# Squares that vanish on the high-spin state: the three half-filled orbitals of TiC⁺ at 3.45 Å, taken as a quartet

TiC⁺, with its nuclei 3.45 Å apart along z. We keep 3 electrons in 3 localized ROHF/def2-TZVP orbitals of the quartet, and freeze the other 24. Half filled in the mean field: 1 = dxz(Ti), 2 = d(Ti), 3 = s(Ti).

H = Σ h_pq E_pq + ½ Σ (pq|rs) (E_pq E_rs − δ_qr E_ps), where E_pq = a†_p↑ a_q↑ + a†_p↓ a_q↓. It is defined by these rounded integrals, in millihartree, with h_pq = h_qp and (pq|rs) = (qp|rs) = (rs|pq). Any others are zero.
h11 = −1625, h22 = −1623, h33 = −1129, h23 = 29
(11|11) = 680, (11|22) = 619, (11|33) = 336, (22|22) = 678, (22|33) = 337, (33|33) = 271
(12|12) = 31, (13|13) = 9, (23|23) = 11
(11|23) = −14, (22|23) = −24, (33|23) = −5
(12|13) = 2

Proved bounds are rounded outwards. Means, estimates and other approximate numbers below are rounded one at a time, so a list of them can miss its exact total in the last digit, and one that shows as zero may just be small.

The determinant |↑↑↑⟩, with every spin up, is the only one with its spin, so it is an exact eigenstate. Its energy is E₀ = −1625 − 1623 − 1129 + 619 + 336 + 337 − 31 − 9 − 11 = −3136. Is it the lowest state of 3 electrons, and by how much? The aim is to decide that by writing H − E₀ as a sum of squares |A|² = A†A with nothing left over.

Diagonalizing in floating point finds no lower state, so try to prove that there is none.

## Which squares can appear

The squares must add up to zero in this state, so each A must annihilate it. Write E12 for E_pq with p = 1 and q = 2, n1 = E11 and T12 = E12 + E21. The state has no singlet pair to remove and no room to add one, so P_pp = a_p↓ a_p↑ and P_pq = a_q↓ a_p↑ + a_p↓ a_q↑ annihilate it, and so do their adjoints. No electron can move either, so E_pq − δ_pq annihilates it too. Operators that remove a triplet pair don't, so the repulsion of triplet pairs has to be disposed of in some other way. Between the pairs pq and rs it is (pr|qs) − (ps|qr), with the lower triangle
12: 588
13: −16, 327
23: 0, 0, 326

## Cancelling the triplet repulsion

Each electron has two partners, so for any symmetric matrix λ we may subtract λ(1) + λ(2) from the repulsion of every pair if we add 2 λ to h. With three orbitals, λ has just as many elements as the triplet matrix, and cancels it exactly. The diagonal needs λ_pp + λ_qq = (pp|qq) − (pq|pq), and the rest λ_pq = (pq|rr) − (pr|rq), where r is the third orbital:
λ11 = 294.5, λ22 = 293.5, λ33 = 32.5, λ23 = −16

What remains is H − E₀ = Σ M_xy P_x†P_y + f. Between the pairs pq and rs, M is half of (pr|qs) + (ps|qr) for the shifted repulsion:
P11: 91
P22: 31, 91
P33: 9, 11, 206
P12: 0, 0, 0, 31
P13: 0, 0, 0, 2, 9
P23: 2, −8, 11, 0, 0, 11
The one-electron part f vanishes in the high-spin state. With its highest level taken as zero, it is
f = 28 − 28 n3 − 3 T23

## Paying for the one-electron part

Let N_s = Σ |P_pp|² + ½ Σ_{p<q} |P_pq|² count the singlet pairs. It equals (3.75 − S(S + 1))/2 for total spin S, and so does the same sum for the adjoints. Call the margin of a matrix the largest γ for which its quadratic form is still a sum of squares after subtracting γ N_s. It is the lowest eigenvalue between normalized pairs, which we round down and check exactly. M has the margin 17.6, but f favours pairing the electrons in its lowest eigenvectors, and has to be paid for first.

The squares of the adjoints supply one-electron terms. For different p, q and r,
P_pp P_pp† − P_pp† P_pp = 1 − n_p
P_pq P_pq† − P_pq† P_pq = 2 − n_p − n_q
P_pq P_pp† − P_pp† P_pq = −E_pq
P_rq P_rp† − P_rp† P_rq = −E_pq
So look for a symmetric Q with Σ Q_xy (P_y P_x† − P_x† P_y) = f, up to a multiple of the fixed number of electrons. Then what remains is Σ Q_xy P_y P_x† + Σ (M − Q)_xy P_x†P_y. The simplest solution pays for each level with its own P_pp, and for each hop with the P_pp of the lower of its two orbitals:
Q(P33, P33) = 28, Q(P33, P23) = 3
Q has the margin −0.7 and M − Q has 17.6, so H − E₀ ≥ 16.9 N_s.

There are more unknowns than equations, so the other pairs can share the load. A numerical search for the largest total margin reaches about 17.6 (computed, not proved), and its rounded Q gains nothing over the simplest solution, so we keep the simplest one.

## Result

So it is proved that the multiplet with S = 3/2 is the only ground state of this Hamiltonian, as Hund's first rule would suggest, with the energy −3136 exactly, and that every other spin lies above it by at least the amount in the table. Only these orbitals take part, and they were optimized for one spin, so this doesn't settle the molecule's own spin.
The last column comes from diagonalizing in floating point, and isn't part of the proof.

| S | N_s | lower bound on its energy minus E₀ | computed |
| --- | --- | --- | --- |
| 1/2 | 1.5 | 25.35 | 28.3 |

# The same method for the three half-filled orbitals of NiClH₂ with its Ni–Cl bond stretched to 2.40 Å, taken as a quartet

NiClH₂, trigonal planar at the metal, with its Ni–Cl bond stretched from 2.09 to 2.40 Å. It lies in the yz plane. Bond lengths in Å: Ni–H3, Ni–H4 1.52. We keep 3 electrons in 3 localized ROHF/def2-SVP orbitals of the quartet, and freeze the other 44. Half filled in the mean field: 1 = dxz(Ni), 2 = d′(Ni), 3 = s(H3) − s(H4).

H = Σ h_pq E_pq + ½ Σ (pq|rs) (E_pq E_rs − δ_qr E_ps), where E_pq = a†_p↑ a_q↑ + a†_p↓ a_q↓. It is defined by these rounded integrals, in millihartree, with h_pq = h_qp and (pq|rs) = (qp|rs) = (rs|pq). Any others are zero.
h11 = −2143, h22 = −2111, h33 = −1296
(11|11) = 1048, (11|22) = 926, (11|33) = 409, (22|22) = 986, (22|33) = 418, (33|33) = 380
(12|12) = 45, (13|13) = 5, (23|23) = 8

The determinant |↑↑↑⟩, with every spin up, is the only one with its spin, so it is an exact eigenstate. Its energy is E₀ = −2143 − 2111 − 1296 + 926 + 409 + 418 − 45 − 5 − 8 = −3855. Is it the lowest state of 3 electrons, and by how much? The aim is to decide that by writing H − E₀ as a sum of squares |A|² = A†A with nothing left over.

Diagonalizing in floating point finds no lower state, so try to prove that there is none.

## Which squares can appear

The state has no singlet pair to remove and no room to add one, so P_pp = a_p↓ a_p↑ and P_pq = a_q↓ a_p↑ + a_p↓ a_q↑ annihilate it, and so do their adjoints. Operators that remove a triplet pair don't, so the repulsion of triplet pairs has to be disposed of in some other way. Between the pairs pq and rs it is (pr|qs) − (ps|qr), with the lower triangle
12: 881
13: 0, 404
23: 0, 0, 410

## Cancelling the triplet repulsion

Each electron has two partners, so for any symmetric matrix λ we may subtract λ(1) + λ(2) from the repulsion of every pair if we add 2 λ to h. The diagonal needs λ_pp + λ_qq = (pp|qq) − (pq|pq), and the rest λ_pq = (pq|rr) − (pr|rq), where r is the third orbital:
λ11 = 437.5, λ22 = 443.5, λ33 = −33.5

What remains is H − E₀ = Σ M_xy P_x†P_y + f. Between the pairs pq and rs, M is half of (pr|qs) + (ps|qr) for the shifted repulsion:
P11: 173
P22: 45, 99
P33: 5, 8, 447
P12: 0, 0, 0, 45
P13: 0, 0, 0, 0, 5
P23: 0, 0, 0, 0, 0, 8
The one-electron part f vanishes in the high-spin state. With its highest level taken as zero, it is
f = 183 − 44 n1 − 139 n3

## Paying for the one-electron part

Let N_s = Σ |P_pp|² + ½ Σ_{p<q} |P_pq|² count the singlet pairs. It equals (3.75 − S(S + 1))/2 for total spin S, and so does the same sum for the adjoints. M has the margin 10, but f favours pairing the electrons in its lowest eigenvectors, and has to be paid for first.

The simplest solution pays for each level with its own P_pp, and for each hop with the P_pp of the lower of its two orbitals:
Q(P11, P11) = 44, Q(P33, P33) = 139
Q has the margin 0 and M − Q has 10, so H − E₀ ≥ 10 N_s.

A numerical search for the largest total margin reaches about 10.0 (computed, not proved), and its rounded Q gains nothing over the simplest solution, so we keep the simplest one.

## Result

So it is proved that the multiplet with S = 3/2 is the only ground state of this Hamiltonian, as Hund's first rule would suggest, with the energy −3855 exactly, and that every other spin lies above it by at least the amount in the table. Only these orbitals take part, and they were optimized for one spin, so this doesn't settle the molecule's own spin.
The last column comes from diagonalizing in floating point, and isn't part of the proof.

| S | N_s | lower bound on its energy minus E₀ | computed |
| --- | --- | --- | --- |
| 1/2 | 1.5 | 15 | 19.4 |

# The same method for the three half-filled orbitals of NiClH₂ with its Ni–Cl bond stretched to 3.25 Å, taken as a quartet

NiClH₂, trigonal planar at the metal, with its Ni–Cl bond stretched from 2.09 to 3.25 Å. It lies in the yz plane. Bond lengths in Å: Ni–H3, Ni–H4 1.52. We keep 3 electrons in 3 localized ROHF/def2-SVP orbitals of the quartet, and freeze the other 44. Half filled in the mean field: 1 = dxz(Ni), 2 = d′(Ni), 3 = s(H3) − s(H4).

H = Σ h_pq E_pq + ½ Σ (pq|rs) (E_pq E_rs − δ_qr E_ps), where E_pq = a†_p↑ a_q↑ + a†_p↓ a_q↓. It is defined by these rounded integrals, in millihartree, with h_pq = h_qp and (pq|rs) = (qp|rs) = (rs|pq). Any others are zero.
h11 = −2193, h22 = −2162, h33 = −1328
(11|11) = 1052, (11|22) = 930, (11|33) = 400, (22|22) = 991, (22|33) = 409, (33|33) = 389
(12|12) = 45, (13|13) = 5, (23|23) = 8

The determinant |↑↑↑⟩, with every spin up, is the only one with its spin, so it is an exact eigenstate. Its energy is E₀ = −2193 − 2162 − 1328 + 930 + 400 + 409 − 45 − 5 − 8 = −4002. Is it the lowest state of 3 electrons, and by how much? The aim is to decide that by writing H − E₀ as a sum of squares |A|² = A†A with nothing left over.

Diagonalizing in floating point finds no lower state, so try to prove that there is none.

## Which squares can appear

The state has no singlet pair to remove and no room to add one, so P_pp = a_p↓ a_p↑ and P_pq = a_q↓ a_p↑ + a_p↓ a_q↑ annihilate it, and so do their adjoints. Operators that remove a triplet pair don't, so the repulsion of triplet pairs has to be disposed of in some other way. Between the pairs pq and rs it is (pr|qs) − (ps|qr), with the lower triangle
12: 885
13: 0, 395
23: 0, 0, 401

## Cancelling the triplet repulsion

Each electron has two partners, so for any symmetric matrix λ we may subtract λ(1) + λ(2) from the repulsion of every pair if we add 2 λ to h. The diagonal needs λ_pp + λ_qq = (pp|qq) − (pq|pq), and the rest λ_pq = (pq|rr) − (pr|rq), where r is the third orbital:
λ11 = 439.5, λ22 = 445.5, λ33 = −44.5

What remains is H − E₀ = Σ M_xy P_x†P_y + f. Between the pairs pq and rs, M is half of (pr|qs) + (ps|qr) for the shifted repulsion:
P11: 173
P22: 45, 100
P33: 5, 8, 478
P12: 0, 0, 0, 45
P13: 0, 0, 0, 0, 5
P23: 0, 0, 0, 0, 0, 8
The one-electron part f vanishes in the high-spin state. With its highest level taken as zero, it is
f = 189 − 43 n1 − 146 n3

## Paying for the one-electron part

Let N_s = Σ |P_pp|² + ½ Σ_{p<q} |P_pq|² count the singlet pairs. It equals (3.75 − S(S + 1))/2 for total spin S, and so does the same sum for the adjoints. M has the margin 10, but f favours pairing the electrons in its lowest eigenvectors, and has to be paid for first.

The simplest solution pays for each level with its own P_pp, and for each hop with the P_pp of the lower of its two orbitals:
Q(P11, P11) = 43, Q(P33, P33) = 146
Q has the margin 0 and M − Q has 10, so H − E₀ ≥ 10 N_s.

A numerical search for the largest total margin reaches about 10.0 (computed, not proved), and its rounded Q gains nothing over the simplest solution, so we keep the simplest one.

## Result

So it is proved that the multiplet with S = 3/2 is the only ground state of this Hamiltonian, as Hund's first rule would suggest, with the energy −4002 exactly, and that every other spin lies above it by at least the amount in the table. Only these orbitals take part, and they were optimized for one spin, so this doesn't settle the molecule's own spin.
The last column comes from diagonalizing in floating point, and isn't part of the proof.

| S | N_s | lower bound on its energy minus E₀ | computed |
| --- | --- | --- | --- |
| 1/2 | 1.5 | 15 | 19.4 |

# The same method for the three half-filled orbitals of Cr(NH)H₂⁻, taken as a quartet

Cr(NH)H₂⁻, trigonal planar at the metal. It lies in the yz plane. Bond lengths in Å: Cr–N 1.69; Cr–H5 1.65. We keep 3 electrons in 3 localized ROHF/def2-SVP orbitals of the quartet, and freeze the other 32. Half filled in the mean field: 1 = d(Cr), 2 = dxy(Cr), 3 = d′(Cr).

H = Σ h_pq E_pq + ½ Σ (pq|rs) (E_pq E_rs − δ_qr E_ps), where E_pq = a†_p↑ a_q↑ + a†_p↓ a_q↓. It is defined by these rounded integrals, in millihartree, with h_pq = h_qp and (pq|rs) = (qp|rs) = (rs|pq). Any others are zero.
h11 = −1717, h22 = −1771, h33 = −1651, h13 = −39
(11|11) = 768, (11|22) = 743, (11|33) = 688, (22|22) = 817, (22|33) = 725, (33|33) = 744
(12|12) = 25, (13|13) = 33, (23|23) = 27
(11|13) = 9, (22|13) = 26, (33|13) = 8
(12|23) = −9

The determinant |↑↑↑⟩, with every spin up, is the only one with its spin, so it is an exact eigenstate. Its energy is E₀ = −1717 − 1771 − 1651 + 743 + 688 + 725 − 25 − 33 − 27 = −3068. Is it the lowest state of 3 electrons, and by how much? The aim is to decide that by writing H − E₀ as a sum of squares |A|² = A†A with nothing left over.

Diagonalizing in floating point finds no lower state, so try to prove that there is none.

## Which squares can appear

The state has no singlet pair to remove and no room to add one, so P_pp = a_p↓ a_p↑ and P_pq = a_q↓ a_p↑ + a_p↓ a_q↑ annihilate it, and so do their adjoints. Operators that remove a triplet pair don't, so the repulsion of triplet pairs has to be disposed of in some other way. Between the pairs pq and rs it is (pr|qs) − (ps|qr), with the lower triangle
12: 718
13: 0, 655
23: −35, 0, 698

## Cancelling the triplet repulsion

Each electron has two partners, so for any symmetric matrix λ we may subtract λ(1) + λ(2) from the repulsion of every pair if we add 2 λ to h. The diagonal needs λ_pp + λ_qq = (pp|qq) − (pq|pq), and the rest λ_pq = (pq|rr) − (pr|rq), where r is the third orbital:
λ11 = 337.5, λ22 = 380.5, λ33 = 317.5, λ13 = 35

What remains is H − E₀ = Σ M_xy P_x†P_y + f. Between the pairs pq and rs, M is half of (pr|qs) + (ps|qr) for the shifted repulsion:
P11: 93
P22: 25, 56
P33: 33, 27, 109
P12: 0, 0, 0, 25
P13: −26, −9, −27, 0, 33
P23: 0, 0, 0, −9, 0, 27
The one-electron part f vanishes in the high-spin state. With its highest level taken as zero, it is
f = 38 − 32 n1 − 6 n3 + 31 T13

## Paying for the one-electron part

Let N_s = Σ |P_pp|² + ½ Σ_{p<q} |P_pq|² count the singlet pairs. It equals (3.75 − S(S + 1))/2 for total spin S, and so does the same sum for the adjoints. M has the margin 33, but f favours pairing the electrons in its lowest eigenvectors, and has to be paid for first.

The simplest solution pays for each level with its own P_pp, and for each hop with the P_pp of the lower of its two orbitals:
Q(P11, P11) = 32, Q(P33, P33) = 6, Q(P11, P13) = −31
Q has the margin −30.7 and M − Q has 21.1, so H − E₀ ≥ −9.6 N_s.

A numerical search for the largest total margin reaches about 33.1 (computed, not proved), and its rounded Q is
Q(P11, P11) = 29, Q(P33, P33) = 4, Q(P12, P12) = 8, Q(P13, P13) = 10, Q(P23, P23) = 7, Q(P11, P33) = 11, Q(P11, P13) = −17, Q(P33, P13) = −6, Q(P12, P23) = −8
Q has the margin −1.1 and M − Q has 32.7, so H − E₀ ≥ 31.6 N_s.

## Result

So it is proved that the multiplet with S = 3/2 is the only ground state of this Hamiltonian, as Hund's first rule would suggest, with the energy −3068 exactly, and that every other spin lies above it by at least the amount in the table. Only these orbitals take part, and they were optimized for one spin, so this doesn't settle the molecule's own spin.
The last column comes from diagonalizing in floating point, and isn't part of the proof.

| S | N_s | lower bound on its energy minus E₀ | computed |
| --- | --- | --- | --- |
| 1/2 | 1.5 | 47.4 | 63.8 |